O(3) quantum rotors on the chain

Each site of the infinite chain has a unit vector n with 3 components, whose squared angular momentum L² has levels l(l + 1). A site has 2 neighbours.
H = ½ Σ L_i² − 6 Σ_⟨ij⟩ n_i·n_j.
Bound the ground-state energy per site, e.

Bounds are rounded outwards (lower ones down, upper ones up). Gaps come from the printed bounds.

Write the coupling as −6n·γn, where the matrix γ has 1/2 on bonds. Then −1 ≤ γ ≤ 1, and dropping L² gives e ≥ −6. Next give each bond the share |γ_ij| of its ends' kinetic energy. Its ground state is rotation invariant, and there it is |γ_ij| times the pendulum L² − 12 cos θ, with cos θ = n_i·n_j, which is tridiagonal on the zonal harmonics C_l, since cos θ C_l = ((l + 1)C_(l+1) + l C_(l−1))/(2l + 1). Its off-diagonal entries are negative, so putting any positive numbers in place of the C_l bounds it by the least ratio of a row's value to its C_l. Successive ratios C_l/C_(l−1) = 0.635, 0.415, 0.283, 0.202, 0.176, 1, 1, … give at least −7.62. The shares add up to ½ per site, so e ≥ −3.810.

Completing a square gives L_i² ≥ div F_i − F_i² for any tangent field F_i. For a matrix B = b(γ), let F_i be the part of (Bn)_i tangent to the sphere, and s = n_i·(Bn)_i. Then L_i² ≥ 2(B_ii − s) + s² − (Bn)_i², and s² − 2s ≥ −1. What is left of H is a quadratic form in unit vectors, which its extreme eigenvalue bounds, so
e ≥ tr b − 1/2 − ½ max(b² + 12γ),
with the trace taken per site and the maximum over −1 ≤ γ ≤ 1. Closed walks give tr γ² = 2/2² = 1/2, tr γ⁴ = 6/2⁴ and tr γ⁶ = 20/2⁶, while tr γ = tr γ³ = tr γ⁵ = 0.
b = 2.74 − 2.19γ has tr b = 2.74 and b² + 12γ = 7.5076 − 0.0012γ + 4.7961γ² ≤ 12.305, so e ≥ −3.913.
b = 3.36 − 2.19γ − 0.78γ² has tr b = 2.97 and b² + 12γ = 11.2896 − 2.7168γ − 0.4455γ² + 3.4164γ³ + 0.6084γ⁴ ≤ 12.153, so e ≥ −3.607.
b = 3.48 − 1.72γ − 0.86γ² − 0.57γ³ has tr b = 3.05 and b² + 12γ = 12.1104 + 0.0288γ − 3.0272γ² − 1.0088γ³ + 2.7004γ⁴ + 0.9804γ⁵ + 0.3249γ⁶ ≤ 12.111, so e ≥ −3.506.
The spherical model's b = √(12 − 12γ) has tr b ≥ 3.1186 by Gauss quadrature, so e ≥ −3.382, which is the spin-wave energy less 1/2.

From above, independent rotors with |ψ|² = exp(κ cos θ) have ⟨cos θ⟩ = m(κ) = coth κ − 1/κ and energy ¼κm − 6m². At κ = 6.4, m = 0.8438 and e ≤ −2.921. Let h = 12γn. The Jastrow state |ψ|² = exp(½β Σ n·h) has, by parts, the energy (¼β − ½)⟨n·h⟩. Take β = 0.57. Its bonds are independent, so ⟨n·h⟩ = 12m(3.42) ≥ 8.516, and e ≤ −3.044. If |ψ|² is the distribution of the directions of correlated Gaussian vectors, the bound is only −2.501.

The table collects the lower bounds, by the degree of b. Gaps to −3.044 are relative to the best trial state's zero-point energy, −3.044 + 6 = 2.956.
method | e ≥ | gap | seconds
single bonds | −3.810 | 26% | –
degree 1 | −3.913 | 29% | 0.003
degree 2 | −3.607 | 19% | 0.003
degree 3 | −3.506 | 16% | 0.005
degree 5 | −3.435 | 13% | 0.008
degree 8 | −3.405 | 12% | 0.05
square root | −3.382 | 11% | 0.05
So −3.382 ≤ e ≤ −3.044. Second-order perturbation theory gives −(36)/6 ≈ −6.000, below the proved floor. Spin waves give −6 + 3.119 ≈ −2.88, above a trial state.

With N components, the coupling scaled as N(N − 1), and the better lower bound's gap relative to the size of the upper bound:
N | factor | e ≥ (bonds) | e ≥ (square root) | e ≤ | state | gap
2 | 1/3 | −1.327 | −1.225 | −1.059 | product | 16%
5 | 10/3 | −12.32 | −10.62 | −9.81 | Jastrow | 8.3%
9 | 12 | −43.45 | −36.79 | −34.55 | Jastrow | 6.5%
16 | 40 | −143.40 | −120.20 | −114.22 | Gaussian | 5.2%
32 | 496/3 | −588.90 | −490.57 | −478.14 | Gaussian | 2.6%